A spin glass with local fields on the square lattice, repeating every 30 sites

The infinite square lattice consists of the integer points (x, y), with metric R² = x² + y². Spins σ = ±1 have H = −Σ J σσ′ − Σ η σ, with bonds on the pairs at R² = 1. The couplings have periods (6,0) and (0,5). Counting x from 0 along each row, the rows y = 0 to 4 of a cell are abcdef, ghijkl, mnopqr, stuvwx, yzABCD. Two letters name a bond, which may cross into the next cell. Unless listed, J = 1 and η = 0.

Sample 1: J = −1 on af, ef, gh, sx; η = −1 on i, p, B, C; η = 1 on f, A; η = −2 on v, D; η = 2 on a, h.
Sample 2: J = −1 on ab, gh, hi, io, wx, zA; η = −1 on b, f, q, s, w, C; η = 1 on l, u; η = 2 on j.
Sample 3: J = −1 on bc, ci, cA, fl, fD, gh, io, mn, ms, nt, rx, yz, zA, AB, CD; η = −1 on e, x, A; η = 1 on h, p, u, y; η = −2 on g, C; η = 2 on b, d, s.
Sample 4: J = −1 on de, dB, fl, gl, mr, no, pv, vB, wx, AB, CD; η = −1 on l, p; η = 1 on h, k, m, y; η = −2 on b, q, x; η = 2 on r, w, z.

Bound each sample's ground-state energy per cell, E₀, over all configurations of the infinite lattice.

Per cell, E = −S + 2W, where S is the sum of the strengths |J| and |η|, and W is that sum over the broken (positive) terms. A loop with a negative product of J, or a path [a…b] with a negative product of J and its two end fields, must break one of these terms. If such loops and paths are weighted so that those through each term add to at most its strength, their total weight is at most W. Those tried here repeat no letter, paths have at most 6 terms, and loops must close in the infinite lattice.

Sample 1 has S = 74. Its shortest candidates have 3 terms ([AB], [af], [fD], [hi]), and the best weights give W ≥ 3. Breaking hi, AB, f in every cell (a single letter is a field) would pay for these, but gives abhg no break. Allowing up to 4, 5, 6 terms (19, 40, 121 candidates) gives 15/2, 17/2, 9.
The certificate puts weight 1 on [fD], eflk, ghnm, mrxs, [ayD], [vuA], [hbci], [hijp], [abzAB]. So E₀ ≥ −74 + 2·9 = −56.
Setting σ = +1 only on f breaks fl, fD, gh, sx, a, h, A, so W = 9 and E₀ = −56. The shortest loops and paths proved 33% of W.

Sample 2 has S = 70. Its shortest candidate has 3 terms ([fl]), and the best weights give W ≥ 1. Breaking fl in every cell would pay for it, but gives abzy no break. Allowing up to 4, 5 terms (17, 53 candidates) gives 9, 10.
The certificate puts weight 1 on [fl], abzy, bcih, ghnm, ijpo, qrxw, tuAz, [jkq], [uvw], [jdBC]. So E₀ ≥ −70 + 2·10 = −50.
Setting σ = +1 only on i, j breaks ab, ci, dj, gh, jk, jp, wx, zA, l, u, so W = 10 and E₀ = −50. The shortest loops and paths proved 10% of W.

Sample 3 has S = 77. Its shortest candidates have 3 terms ([de], [sx], [uA]), and the best weights give W ≥ 3. Breaking de, sx, uA in every cell would pay for these, but gives abhg no break. Allowing up to 4, 5, 6 terms (31, 82, 240 candidates) gives 13, 14, 15.
The certificate puts weight 1 on abhg; 1/2 on [de], [sx], bcAz, cdji, eflk, hion, ijpo, mnts, nout, qrxw, stzy, tuAz, wxDC, [bzy], [bcd], [deC], [ABC], [ekjp], [gmrx], [hicA], [uvBC], [uvwC], afDxsy, afeCDy, opvBAu, [djklg], [glfDy], [pqrms]. So E₀ ≥ −77 + 2·15 = −47.
Setting σ = +1 only on a, b, f, h, i, n, s, x, y, A, D breaks ag, bz, ef, fD, ij, no, st, uA, wx, d, p, u, x, A, so W = 15 and E₀ = −47. The shortest loops and paths proved 20% of W. A ground state can break terms with spare strength only at zero density, and here these are dB, gm, hn, kq, lr, mn, pq, pv, qw, vw, b, g, h, s.

Sample 4 has S = 78. Its shortest candidates have 3 terms ([bh], [bz], [kl], [kq], [lr], [mr], [qr], [qw], [rx]), and the best weights give W ≥ 6. Breaking bh, bz, qw, k, r in every cell would pay for these, but gives dekj no break. Allowing up to 4, 5, 6 terms (30, 73, 185 candidates) gives 13, 13, 14.
The certificate puts weight 1 on [bz], [kl], [qw], [qr], [rx], dekj, efDC, opvu, vwCB, [msx], [bayz], [hijp], [wxDy], bcionh. So E₀ ≥ −78 + 2·14 = −50.
Setting σ = −1 only on e, i, j, k, l, o, p, q, r, x, B, C breaks ci, dj, ef, hi, ou, qw, sx, wC, xD, b, k, r, so W = 14 and E₀ = −50. The shortest loops and paths proved 43% of W. Strength is spare on af, ag, cd, cA, dB, fl, gh, gl, gm, kq, lr, mn, mr, nt, pq, st, sy, tu, tz, uA, zA, AB.

All this took 0.9 s, with the cell's loops and paths already listed.